3-state Potts model on the zincblende lattice, with J₁ and J₂′

The infinite zincblende lattice has sites (0,0,0) of type A and (1,1,1) of type B, repeated with periods (2,2,0), (2,0,2) and (0,2,2), with metric R² = x² + y² + z². Each site has one of 3 colours s, and H = Σ J δ(sᵢ, sⱼ), counting each pair once, with couplings labelled by symmetry class.

class | R² | example | pairs per site
1 | 3 | (0,0,0) to (1,1,1), A–B | 2
2′ | 8 | (−1,−1,1) to (1,1,1), B–B | 3

Bound the ground-state energy per site, E₀, for (J₁, J₂′) = (−5, 4), (12, 13) and (−5, 2).

With spatial averages P = ⟨δ(sᵢ, sⱼ)⟩, the energy per site is E = 2J₁P₁ + 3J₂′P₂′. An inequality that holds in every state of a small cluster can be averaged over all the cluster's symmetry images. That makes it a linear constraint on these moments in any configuration, periodic or not. Below, a, b, c, … are the values on a cluster's sites, in order, and brackets give the classes of their pairs. Each step adds a constraint that the last optimum violates, and minimizes E again. The steps were picked from a wider search, with the final certificate known.

For (−5, 4), E = −10P₁ + 12P₂′. Term by term, E ≥ −10 at the moments (P₁, P₂′) = (1, 0).
On the triangle a (0,0,0), b (−1,−1,1), c (1,1,1) [ab, ac in class 1; bc in 2′], weights −1, 1, 1 give ⟨Σ N²⟩ = 3 − 4P₁ + 2P₂′ ≥ 1, or L₁ = 1 − 2P₁ + P₂′ ≥ 0. Here N is the total weight of the sites of one colour, and 3 integers with a given sum have the least Σ N² when as equal as possible. It was −1 at the last optimum; now linear programming gives E ≥ −5 at (1/2, 0).
On the tetrahedron a (−1,1,−1), b (0,0,0), c (−1,−1,1), d (1,1,1) [ab, bc, bd in 1; ac, ad, cd in 2′], weights 1, −1, 1, 1 give ⟨Σ N²⟩ = 4 − 6P₁ + 6P₂′ ≥ 1+1, or L₂ = 1 − 3P₁ + 3P₂′ ≥ 0. It was −1/2; now E ≥ −10/3 at (1/3, 0).
On the regular tetrahedron a (1,−1,−1), b (−1,1,−1), c (−1,−1,1), d (1,1,1) [all pairs in class 2′], unit weights give ⟨Σ N²⟩ = 4 + 12P₂′ ≥ 4+1+1, or L₃ = −1 + 6P₂′ ≥ 0. It was −1; now E ≥ −3 at (1/2, 1/6).
The certificate is E + 3 = (10/3)L₂ + (1/3)L₃, in which no term is negative. From above, a search of periodic cells suggests colour 1 where x − z ≡ 0 mod 3; colour 2 for 1; otherwise colour 3 (6-site cell). Per cell 6 of 12 and 3 of 18 pairs are alike, which matches the optimum, so E₀ = −3.
Relative to the ordering energy (a uniformly random configuration’s energy minus this one’s), 2/3 + 3 = 11/3, the gap went 191%, 55%, 9.1%, 0, and dropping one constraint reopens it to 23% (L₂) or 9.1% (L₃). For general couplings the multipliers are −2J₁/3 on L₂ and (2J₁ + 3J₂′)/6 on L₃. Varying J₂′ alone, the proof holds for J₂′ ≥ 10/3.

For (12, 13), E = 24P₁ + 39P₂′. With L₁ to L₃, E ≥ 13/2 at (0, 1/6).
On the sites of L₂, unit weights give ⟨Σ N²⟩ = 4 + 6P₁ + 6P₂′ ≥ 4+1+1, or L₄ = −1 + 3P₁ + 3P₂′ ≥ 0. It was −1/2; now E ≥ 21/2 at (1/6, 1/6).
On the centred tetrahedron a (1,−1,−1), b (−1,1,−1), c (0,0,0), d (−1,−1,1), e (1,1,1) [ac, bc, cd, ce in 1; ab, ad, ae, bd, be, de in 2′], unit weights give ⟨Σ N²⟩ = 5 + 8P₁ + 12P₂′ ≥ 4+4+1, or L₅ = −1 + 2P₁ + 3P₂′ ≥ 0. It was −1/6; now E ≥ 25/2 at (1/4, 1/6).
The certificate is E − 25/2 = (1/2)L₃ + 12L₅. Take colour 1 where 2x + z ≡ 1 mod 6; colour 2 for 2, 3; otherwise colour 3 (6-site cell). Per cell 3 of 12 and 3 of 18 pairs are alike, which matches the optimum, so E₀ = 25/2.
Relative to the ordering energy, 21 − 25/2 = 17/2, the gap went 71%, 24%, 0, and dropping one constraint reopens it to 3.5% (L₃) or 24% (L₅). In this structure (0,0,4), (0,0,8) and (0,0,0) and their periodic copies can each change at no cost, and no two share a term, so the residual entropy is at least (1/2) ln 2 per site.

For (−5, 2), E = −10P₁ + 6P₂′. With L₁ to L₅, E ≥ −14/3 at (2/3, 1/3).
On the sites of L₅, weights 1, 1, −2, 1, 1 give ⟨Σ N²⟩ = 8 − 16P₁ + 12P₂′ ≥ 1+1, or L₆ = 3 − 8P₁ + 6P₂′ ≥ 0. It was −1/3; now E ≥ −9/2 at (3/4, 1/2).
The certificate is E + 9/2 = 3L₁ + (1/2)L₆. Take colour 1 where x + y − z ≡ 0, 1 mod 8; otherwise colour 2 (4-site cell). Per cell 6 of 8 and 6 of 12 pairs are alike, which matches the optimum, so E₀ = −9/2.
Relative to the ordering energy, −4/3 + 9/2 = 19/6, the gap went 5.3%, 0, and dropping one constraint reopens it to 16% (L₁) or 5.3% (L₆). As P₂′ = 1/2 − 2L₁ + (1/2)L₆, any configuration within ε of E₀ has 1/2 − (2/3)ε ≤ P₂′ ≤ 1/2 + ε.

The searches whose results were kept took 0.3 s.